Weighted clusters for the spin-1/2 XXZ model on the pendant-spin triakis triangular lattice, J = (1, 1, 1, 1), Δ = 3

Spins 1/2 sit on the infinite triakis triangular lattice with one extra site hanging from every site. Its 2D cell has six sites (A, B1, B2, C, D1, D2), and A(1,0) is A shifted by (1,0) cells. Each cell's twelve bonds form four symmetry classes:
class 1, J₁ = 1: A–A(1,0), A–A(0,1), A–A(1,−1) (making a connected net)
class 2, J₂ = 1: A–B1, A–B1(−1,0), A–B1(0,−1), A–B2, A–B2(1,0), A–B2(0,1) (making a connected net)
class 3, J₃ = 1: A–C (to the pendant sites, making dimers)
class 4, J₄ = 1: B1–D1, B2–D2 (to the pendant sites, making dimers)
H = Σ J (SˣᵢSˣⱼ + SʸᵢSʸⱼ + Δ SᶻᵢSᶻⱼ) counts each bond once, with Δ = 3 and ħ = 1. Bound the ground-state energy per site, e.

Bounds are rounded outwards (lower ones down, upper ones up). Unless stated otherwise, gaps and percentages come from the printed numbers.

Let t₁, t₂, t₃, t₄ be the means of ⟨SˣSˣ + SʸSʸ⟩ over each class and z₁, z₂, z₃, z₄ those of ⟨SᶻSᶻ⟩ over each class. Then e = 0.5 t₁ + t₂ + (1/6)t₃ + (1/3)t₄ + 1.5 z₁ + 3z₂ + 0.5 z₃ + z₄. One bond splits by its total Sᶻ, with levels −1.25, −0.25, 0.75. Term by term, e ≥ −2 × 1.25 = −2.5000.

Any state bounds e from above. These repeat a unit along the given cell vectors, perhaps with commuting or disjoint gates on top, so that interval arithmetic can evaluate them on the infinite lattice.
optimized unit | repeated by | e ≤
six unentangled spins | (1,0) (0,1) | −0.75 + 10⁻⁶
six spins with 12 commuting gates exp(−iθSᶻSᶻ), one a bond, in local axes | (1,0) (0,1) | −0.8378
one 16-site and one 2-site cluster | (1,1) (1,−2) | −0.8338
one 16-site and one 2-site cluster joined by two 4-site gates | (1,0) (1,−3) | −0.8396

For Anderson's cluster bound, spread one cell's total couplings, 3 for t₁, 6 for t₂, 1 for t₃, 2 for t₄, 9 for z₁, 18 for z₂, 3 for z₃ and 6 for z₄, over the matching terms in a cluster, to make an operator W. Averaged over its symmetry copies, ⟨W⟩ = 6e in the ground state, so e ≥ λ/6 for its lowest eigenvalue λ. The weights can be tuned, and other terms added with weights that cancel over equivalent places, since neither changes that average. These are five of 12 clusters tried with tuned weights, each the best trade-off of bound and simplicity in its size range, except IV, picked as a weaker contrast:
I, a class-2 bond with six of its 13 neighbours: A, B1, C, D1, A(1,0), A(0,1), B2(1,0), B2(0,1)
II, a class-2 bond with eight of its 13 neighbours: A, B1, C, D1, A(1,0), A(0,1), B2(1,0), B2(0,1), A(1,−1), A(−1,1)
III, B1 with its four neighbours and six further sites: B1, D1, A, A(1,0), A(0,1), B2(1,0), B2(0,1), B2(1,1), C, C(1,0), C(0,1)
IV, B1 with its four neighbours and six further sites: B1, D1, A, A(1,0), A(0,1), A(1,1), A(1,−1), A(−1,1), C(1,1), C(1,−1), C(−1,1)
V, B1 with its four neighbours and nine further sites: B1, D1, A, A(1,0), A(0,1), B2(1,0), B2(0,1), B2(1,1), A(1,1), A(1,−1), A(−1,1), C, C(1,0), C(0,1)

The table has certified lower bounds on e, with the number of free weights in brackets. The gap is from a row's best bound to the best trial state's energy, relative to that energy's magnitude, 0.8396.
cluster | sites | bonds by class | equal weights | tuned weights | added pair terms | added four-site terms | gap | seconds
I | 8 | 3+7+1+1 | −1.0841 | −0.9204 (8) | −0.9193 (12) | −0.9124 (84) | 8.7% | 1
II | 10 | 7+9+1+1 | −1.0327 | −0.9066 (14) | −0.9040 (22) | not run | 7.7% | 1
III | 11 | 3+9+3+1 | −0.9755 | −0.9159 (2) | −0.9118 (4) | not run | 8.6% | 0.6
IV | 11 | 9+3+3+1 | −1.3412 | −0.9646 (2) | none free | not run | 15% | 0.5
V | 14 | 9+12+3+1 | −1.0017 | −0.9002 (6) | −0.8942 (12) | not run | 6.5% | 13
On V, tuned weights close 63% of the gap from −1.0017 and added pair terms 3.7%. The 10 sites of II beat the 11 of IV by 0.0606.

Number the sites of V from 1 to 14. Each row's terms share its weight evenly.
for | terms | equal weight | mean in a ground state of that W | tuned weight
t₁ | 3–4, 3–5, 4–5 | 1 | −0.050 | 1.86
t₁ | 3–10, 3–11, 4–9, 4–10, 5–9, 5–11 | 2 | 0.041 | 1.14
t₂ | 1–3, 1–4, 1–5 | 1.5 | −0.025 | 4.07
t₂ | 3–6, 3–7, 4–6, 4–8, 5–7, 5–8 | 3 | −0.054 | 1.75
t₂ | 6–10, 7–11, 8–9 | 1.5 | −0.460 | 0.18
t₃ | 3–12, 4–13, 5–14 | 1 | −0.410 | 1
t₄ | 1–2 | 2 | −0.465 | 2
z₁ | 3–4, 3–5, 4–5 | 3 | −0.048 | 7.79
z₁ | 3–10, 3–11, 4–9, 4–10, 5–9, 5–11 | 6 | 0.053 | 1.21
z₂ | 1–3, 1–4, 1–5 | 4.5 | −0.039 | 14.41
z₂ | 3–6, 3–7, 4–6, 4–8, 5–7, 5–8 | 9 | −0.057 | 2.83
z₂ | 6–10, 7–11, 8–9 | 4.5 | −0.244 | 0.76
z₃ | 3–12, 4–13, 5–14 | 3 | −0.238 | 3
z₄ | 1–2 | 6 | −0.248 | 6
Equal weights let z₂ be −0.244 on 6–10 but −0.039 on the equivalent 1–3. Tuning gives these two terms the weights 0.25 and 4.8, and both means become −0.115 in a mixture of the tuned W's lowest states. For total Sᶻ = 0, 1, 2, 3, 4, W's lowest levels are −5.4014, −5.4004, −5.3966, −5.3996, −4.5951, and no other sector goes below the least of them. With these rounded weights, interval Cholesky factorization proves W ≥ −5.4014, so e ≥ −0.9003. The table's −0.9002 comes from a separate certificate, with the weights tuned to seven decimals.

That optimum still tells apart operators that the lattice makes equivalent. Added terms equalize the sets (a), (b) and (c) in turn, each the best of up to four tried, using three of the six further free weights.
set | added terms | mean just before its turn | weight
(a) | Sᶻ₁Sᶻ₉, Sᶻ₁Sᶻ₁₀, Sᶻ₁Sᶻ₁₁ | −0.054 | 0.46
(a) | Sᶻ₃Sᶻ₈, Sᶻ₄Sᶻ₇, Sᶻ₅Sᶻ₆ | −0.097 | −0.46
(b) | Sᶻ₁Sᶻ₁₂, Sᶻ₁Sᶻ₁₃, Sᶻ₁Sᶻ₁₄ | 0.098 | −1.44
(b) | Sᶻ₆Sᶻ₁₂, Sᶻ₆Sᶻ₁₃, Sᶻ₇Sᶻ₁₂, Sᶻ₇Sᶻ₁₄, Sᶻ₈Sᶻ₁₃, Sᶻ₈Sᶻ₁₄ | 0.105 | 1.44
(c) | SˣSˣ + SʸSʸ on 1–12, 1–13, 1–14 | 0.030 | −0.61
(c) | SˣSˣ + SʸSʸ on 6–12, 6–13, 7–12, 7–14, 8–13, 8–14 | 0.049 | 0.61
The 14 earlier weights are now 1.97, 1.03, 4.04, 1.83, 0.13, 1, 2, 7.3, 1.7, 12.97, 4.25, 0.78, 3, 6. With this rounding, W ≥ −5.3731, so e ≥ −0.8956, a gain of 0.0047. With unrounded weights, the three steps bring 56%, 22% and 22% of the gain. The table's −0.8942 comes from a separate certificate, with all twelve free weights tuned to seven decimals.

The best lower bound is the table's entry for V with added pair terms, whose certificate isn't printed. So −0.8942 ≤ e ≤ −0.8396, which is 0.0896 to 0.1442 below the unentangled state's −0.75.
uncertified mean | optimum of cluster V | best trial state | difference × coefficient in e
t₁ | −0.0324 | 0.0001 | 0.0163
t₂ | −0.0759 | −0.0517 | 0.0242
t₃ | −0.3038 | −0.2771 | 0.0045
t₄ | −0.2758 | −0.1489 | 0.0423
z₁ | 0.0110 | 0.1419 | 0.1964
z₂ | −0.1096 | −0.1811 | −0.2145
z₃ | −0.2237 | −0.2364 | −0.0064
z₄ | −0.2354 | −0.2437 | −0.0083
The last column adds up to 0.0545, which differs from cluster V's gap of 0.0546 owing to rounding.

Retuning cluster II, without added terms, at other values of Δ gives these bounds, beside some of its uncertified means:
Δ | e ≥ | z₁ | z₂ | z₃ | z₄
0 | −0.3640 | −0.01 | −0.03 | −0.15 | −0.16
1 | −0.5077 | −0.03 | −0.06 | −0.19 | −0.20
2 | −0.6949 | −0.03 | −0.08 | −0.21 | −0.22
4 | −1.1328 | 0.01 | −0.12 | −0.23 | −0.24
5 | −1.3671 | 0.02 | −0.13 | −0.24 | −0.24
7 | −1.8483 | 0.04 | −0.14 | −0.24 | −0.25
Used as a trial state at another Δ, the original ground state has energy e + (0.5 z₁ + z₂ + (1/6)z₃ + (1/3)z₄)(Δ − 3), which can't be below that row's bound. Since e ≤ −0.8396, Δ = 7 gives 0.5 z₁ + z₂ + (1/6)z₃ + (1/3)z₄ ≥ (−1.8483 + 0.8396)/4 ≥ −0.253 and Δ = 1 gives 0.5 z₁ + z₂ + (1/6)z₃ + (1/3)z₄ ≤ (−0.5077 + 0.8396)/(−2) ≤ −0.165.